Moment hierarchy for a compass-type model on the J₁–J₂ pyrochlore lattice, K = (1, 0.8, 0.5)

Spins 1/2 with Pauli matrices σ = (X, Y, Z) sit on the infinite J₁–J₂ pyrochlore lattice. Its 3D cell has four sites (A1 to A4), and A2(−1,0,0) is A2 shifted by (−1,0,0) cells. Each cell's 36 bonds form three symmetry classes:
class 1, K₁ = 1: x-bonds A1–A2, A1–A2(−1,0,0), A1–A3, A1–A3(0,0,−1), A1–A4, A1–A4(0,1,0), A2–A3(1,0,0), A2–A3(0,0,−1), A2–A4(1,0,0), A2–A4(0,1,0), A3–A4, A3–A4(0,1,1) (first neighbours, making a connected net)
class 2, K₂ = 0.8: x-bonds A1–A2(0,−1,0), A1–A2(−1,0,−1), A1–A3(0,1,0), A1–A3(−1,0,−1), A1–A4(1,0,0), A1–A4(0,1,1), A2–A3, A2–A3(1,−1,−1), A2–A4(0,0,−1), A2–A4(1,1,0), A3–A4(0,0,1), A3–A4(−1,1,0) (second neighbours, making separate nets)
class 3, K₃ = 0.5: y-bonds A1–A2(0,0,1), A1–A2(−1,1,0), A1–A3(1,0,0), A1–A3(0,−1,−1), A1–A4(0,0,−1), A1–A4(−1,1,0), A2–A3(0,1,0), A2–A3(1,0,−1), A2–A4, A2–A4(1,1,1), A3–A4(0,1,0), A3–A4(1,0,1) (second neighbours, making separate nets)
H = Σ K σᵞᵢσᵞⱼ counts each bond once. Here γ is the bond's own axis. Bound the ground-state energy per site, e.

Bounds and proved ranges are rounded outwards (lower ends down, upper ends up). Gaps and percentages come from the printed numbers.

Let k₁, k₂, k₃ be the means of ⟨σᵞσᵞ⟩ over each class. Then e = 3k₁ + 2.4 k₂ + 1.5 k₃. A site's half of its bonds splits by axis into anticommuting sums, with norms (5.4, 1.5) at A1. Their squares add, so e ≥ −√(5.4² + 1.5²) ≥ −5.6045.

Any state bounds e from above. These repeat a unit along the given cell vectors, perhaps with commuting or disjoint gates on top, so that interval arithmetic can evaluate them on the infinite lattice.
optimized unit | repeated by | e ≤
four unentangled spins | (1,0,0) (0,1,0) (0,0,1) | −1.8 + 10⁻⁶
four spins with 36 commuting gates exp(−iθSᶻSᶻ), one a bond, in local axes | (1,0,0) (0,1,0) (0,0,1) | −1.8482
one 16-site cluster | (1,1,1) (1,0,2) (1,−1,−1) | −1.8158
one 16-site cluster joined by four 4-site gates | (1,1,1) (1,0,2) (1,−1,−1) | −1.8186

The matrix ⟨P†Q⟩ over any list of operators is positive semidefinite in every state. A ground state averaged over symmetries keeps its energy, so entries can be equated under translations and 24 point operations, and many vanish or coincide by spin symmetries and time reversal. Optimizing over the remaining entries, or moments, is a semidefinite program, whose dual certificate is verified in interval arithmetic. The list is centred on A1, with 1 included, and reach is the sum of an operator's sites' distances from the centre, in bonds. For example, with A1, A2, A2(0,−1,0), A2(0,0,1) as sites 0 to 3, the matrix's real part includes
P \ Q | X₀ | X₁ | X₂ | iZ₀Y₃
X₀ | 1 | k₁ | k₂ | k₃
X₁ | k₁ | 1 | ⟨X₁X₂⟩ | 0
X₂ | k₂ | ⟨X₁X₂⟩ | 1 | 0
iZ₀Y₃ | k₃ | 0 | 0 | 1

rung | operators added (how many) | moments | e ≥ | relative gap to −1.8482 | uncertified k₁, k₂, k₃ | seconds
1 | X, Y, Z to reach 1 (57); H's own bond strings to reach 1 (18) | 22 | −2.4577 | 33% | −0.31, −0.46, −0.27 | <0.1
2 | X, Y, Z to reach 2 (309); H's own bond strings to reach 2 (66) | 321 | −2.1967 | 19% | −0.30, −0.33, −0.33 | 0.2
3 | other Pauli strings on bonds to reach 2 (528) | 1070 | −1.9987 | 8.1% | −0.29, −0.33, −0.22 | 0.8
4 | H's own bond strings to reach 3 (276) | 2663 | −1.9987 | 8.1% | −0.29, −0.33, −0.22 | 9

Starting from rung 3's −1.9987, each group of operators is either dropped or extended by one shell:
operators | e ≥ if dropped | next reach (how many) | moments | e ≥ if extended
X, Y, Z | −2.1885 | not run | – | –
H's own bond strings | −2.2564 | 3 (276) | 2663 | −1.9987
other Pauli strings on bonds | −2.1967 | not run | – | –
Dropping H's own bond strings costs most, 0.2577 or 171% of that rung's gap.

Rung 3 raises the −5.6045 found by hand to −1.9987, with a separate certificate that isn't printed. So −1.9987 ≤ e ≤ −1.8482, which is 0.0482 to 0.1987 below the unentangled state's −1.8. Minimizing and maximizing a mean under rung 3 and e ≤ −1.8482 bounds it too.
symmetry-averaged mean | rung 4, uncertified | best trial state | proved range
k₁ | −0.287 | −0.325 | −0.333 to −0.193
k₂ | −0.333 | −0.325 | −0.334 to −0.264
k₃ | −0.225 | −0.062 | −0.322 to −0.033

At other values of K₃, rung 3 and a state with commuting gates, its repeating unit and angles chosen afresh for each row, give these bounds, beside the rung's uncertified means:
K₃ | e ≥ | e ≤ | relative gap | k₁ | k₂ | k₃
−0.1 | −1.8113 | −1.8021 | 0.51% | −0.33 | −0.33 | 0.09
0.1 | −1.8093 | −1.8020 | 0.41% | −0.33 | −0.33 | −0.06
0.3 | −1.8795 | −1.8179 | 3.4% | −0.31 | −0.33 | −0.17
0.7 | −2.1435 | −1.8915 | 13% | −0.27 | −0.33 | −0.25
0.9 | −2.3018 | −1.9461 | 18% | −0.26 | −0.33 | −0.27
1.3 | −2.6393 | −2.1346 | 24% | −0.24 | −0.33 | −0.29